A stack of five layers of electrons and holes

Fermions with the Coulomb interaction fill parallel planes, each with density 1/(πr_s²) and a neutralizing background in that plane, with no tunnelling. In Hartree units, we bound the ground-state energy per particle, ε, for d = 1, 1.5 and 4.

Layer | Height z | Charge | r_s | Flavours | Principal masses
1 | 0 | −1 | 4 | 6 | 0.5
2 | d | −1 | 2 | 2 | 5
3 | 2d | 1 | 2 | 4 | 0.5
4 | 4d | 1 | 1.5 | 1 | 5
5 | 5d | −1 | 3 | 2 | 2, 18

Bounds on ε are rounded outwards (lower ones down, upper ones up). Gaps and the trial's gain come from the printed numbers.

A layer with ν flavours has kinetic energy at least t = 1/(ν m r_s²), and its Fermi sea has the exchange energy −8/(3π√ν r_s), with m the masses' geometric mean and exchange reduced by the ellipse. From above, each layer is independently a sea, a polarized sea or a crystal (a polarized determinant of Gaussians on a triangular lattice). Let x be its share of the particles.

Layer | Share x | t | Exchange | Best state | Kinetic | Potential
1 | 9/161 | 0.02083 | −0.0866 | polarized | 0.1250 | −0.2122
2 | 36/161 | 0.02500 | −0.300 | crystal | 0.0866 | −0.4871
3 | 36/161 | 0.12500 | −0.212 | sea | 0.1250 | −0.2122
4 | 64/161 | 0.08889 | −0.566 | crystal | 0.1276 | −0.6289
5 | 16/161 | 0.00926 | −0.186 | crystal | 0.0534 | −0.3247
So Σxt = 0.07096 and ε ≤ −0.340.

From below (Onsager, Lieb–Narnhofer), smear each charge of layer i, and its background, over a ball of radius Rᵢ, and let zᵢⱼ be the layers' distances. By Newton's theorem that can only lower repulsion, and leaves attraction alone if Rᵢ + Rⱼ ≤ zᵢⱼ. The smeared energy is positive, once the self-energies 3x/(5R) are added. A sheet's potential is −2πn|z|, so unsmearing the backgrounds costs xᵢ⟨|zᵢⱼ + h − h′| − zᵢⱼ⟩/r_s,j² for each ordered pair of layers, h and h′ being heights in their balls. Within a layer that's 18xR/(35r_s²). For hollow shells 3/5 and 18/35 become 1/2 and 2/3.

d = 1 | 1 | 2 | 3 | 4 | 5
R | 1.5 | 0.5 | 0.5 | 0.65 | 0.35
R/r_s | 0.38 | 0.25 | 0.25 | 0.43 | 0.12
self-energy | 0.02236 | 0.26832 | 0.26832 | 0.36694 | 0.17036
own background | 0.00270 | 0.01437 | 0.01437 | 0.05906 | 0.00199
Opposite charges about touch for 1–3 (1.5 + 0.5 ≤ 2), 2–3 (0.5 + 0.5 ≤ 1) and 4–5 (0.65 + 0.35 ≤ 1). The overlap 1–2 (1.5 + 0.5 > 1) costs 0.00109. So ε ≥ 0.07096 − 1.09630 − 0.09249 − 0.00109, which certifies −1.119.

d = 1.5 | 1 | 2 | 3 | 4 | 5
R | 2.25 | 0.75 | 0.75 | 0.94 | 0.56
R/r_s | 0.56 | 0.38 | 0.38 | 0.63 | 0.19
self-energy | 0.01491 | 0.17888 | 0.17888 | 0.25373 | 0.10648
own background | 0.00404 | 0.02156 | 0.02156 | 0.08541 | 0.00318
Opposite charges about touch for 1–3 (2.25 + 0.75 ≤ 3), 2–3 (0.75 + 0.75 ≤ 1.5) and 4–5 (0.94 + 0.56 ≤ 1.5). The overlap 1–2 (2.25 + 0.75 > 1.5) costs 0.00164. So ε ≥ 0.07096 − 0.73288 − 0.13575 − 0.00164, which certifies −0.800.

d = 4 | 1 | 2 | 3 | 4 | 5
R | 3.78 | 1.99 | 2.01 | 1.58 | 2.42
R/r_s | 0.95 | 1.0 | 1.0 | 1.1 | 0.81
self-energy | 0.00887 | 0.06742 | 0.06675 | 0.15096 | 0.02464
own background | 0.00679 | 0.05721 | 0.05779 | 0.14356 | 0.01374
Opposite charges about touch for 2–3 (1.99 + 2.01 ≤ 4) and 4–5 (1.58 + 2.42 ≤ 4). The overlap 1–2 (3.78 + 1.99 > 4) costs 0.00025. So ε ≥ 0.07096 − 0.31864 − 0.27909 − 0.00025, which certifies −0.528.

ε ≥ | d = 1 | d = 1.5 | d = 4
equal shells | −1.031 (R = 0.5) | −0.748 (R = 0.75) | −0.565 (R = 1.57)
unequal shells | −0.966 | −0.719 | −0.548
unequal balls | −1.119 | −0.800 | −0.528
best gap/0.411, the trial's gain over Σxt | 152% | 92% | 46%